Delsarte–Yudin bounds for 17 pure states on ℂP² with the double-Gaussian potential exp(−2.5r²) − 0.5 exp(−7.5r²)

N = 17 pure states of a system with 3 levels act as classical particles. Unit vectors x and y have the distance r = √(1 − |⟨x,y⟩|²). The energy E sums exp(−2.5r²) − 0.5 exp(−7.5r²) over all 136 pairs, and E₀ is its minimum. Particles may coincide.

Bounds, including those on the energy's second difference in N, are rounded outwards (lower ones down, upper ones up). Gaps and the slack on the trial come from the printed bounds.

Write exp(−2.5r²) − 0.5 exp(−7.5r²) as f(t), with t = |⟨x,y⟩|². The zonal polynomials of ℂP² are P₁ = (3t − 1)/2, P₂ = (10t² − 8t + 1)/3, P₃ = (35t³ − 45t² + 15t − 1)/4, P₄ = (126t⁴ − 224t³ + 126t² − 24t + 1)/5, P₅ = (462t⁵ − 1050t⁴ + 840t³ − 280t² + 35t − 1)/6, … By the addition theorem, each structure factor S_k = 1 + (2/17) Σ_pairs P_k(t) is a sum of squares. For h = Σ c_k P_k,
E = 144.5 c₀ − 8.5 h(1) + Σ_pairs (f − h) + 8.5 Σ_(k≥1) c_k S_k,
so E₀ ≥ 144.5 c₀ − 8.5 h(1) if h ≤ f and c₁, c₂, … ≥ 0. Numerically f = 0.210 + 0.337 P₁ + 0.111 P₂ − 0.0439 P₃ − 0.0603 P₄ − 0.0343 P₅ − 0.0139 P₆ + … The negative P₃ term rules out h = f.

Linear programs find h, and interval arithmetic proves h ≤ f. The dual optimum (uncertified) gives a particle w partners at each contact point t, and its first negative S_k shows the least degree worth trying next.
degree | t (w) with w ≥ 0.01 | f(t) | lower bound | next S_k ≤ −0.002 (k ≤ 20) | seconds
1 | 0.292 (16) | 0.168 | 22.810 | S₂ = −1.6 | 0.04
2 | 0.25 (15.1), 1 (0.89) | 0.152, 0.5 | 23.2437 | – | 0.03

The best of 300 descents puts the particles on 9 sites, to within r = 0.02: 8 sites holding 2 and 1 site holding 1. Pairs of sites lie at t = 0.194 (×4), 0.251 (×24), 0.280 (×8). Its S_k start 0.0049, 0.12, 3.7, 1.5, 1.3, 2.7. Its verified energy gives 23.2437 ≤ E₀ ≤ 23.3124. Random positions average 28.610, so the correlation energy (the amount that the upper bound saves) is 5.298. Relative to the correlation energy, the gap is 9.5% at degree 1 and 1.3% at 2.

A short certificate is exactly
h = 0.19026 + 0.2718 P₁ + 0.0379 P₂,
with h ≤ f proved on 10 subintervals. It has h(1) = 0.49996 against f(1) = 0.5, so E₀ ≥ 23.2429. Its slack on the trial is 0.0695. From unrounded values, the S_k supply 71.8% of that, including S₁ (16.2%) and S₂ (55.6%). The table shares out the rest, assigning the trial's pairs to the nearest local minimum of f − h.
t | P₁, P₂ | f | h | pairs | share of slack
0.25 | −0.125, −0.125 | 0.15155 | 0.15155 | 128 | 27.7%
1 | 1, 1 | 0.50000 | 0.49996 | 8 | 0.5%

The same h gives E₀ ≥ 0.09513N² − 0.24998N for every N.
N | lower | trial's sites × occupancy | upper
15 | 17.654 | 6×2 + 3×1 | 17.795
16 | 20.353 | 6×2 + 4×1 | 20.548
17 | 23.2429 | 8×2 + 1×1 | 23.3124
18 | 26.322480 | 9×2 | 26.323443
19 | 29.5923 | 1×3 + 8×2 | 29.6766
With the best bounds for 17, this puts E₀(18) − 2E₀(17) + E₀(16) between 0.05 and 0.39.

Must particles come close? If all pairs have r ≥ r₀, h ≤ f is only needed there, and degree 20 gives E ≥ 23.2492 for r₀ = 0.02, E ≥ 23.2776 for r₀ = 0.05 and E ≥ 23.3758 for r₀ = 0.1. The last exceeds the upper bound, so every ground state has a pair with r < 0.1.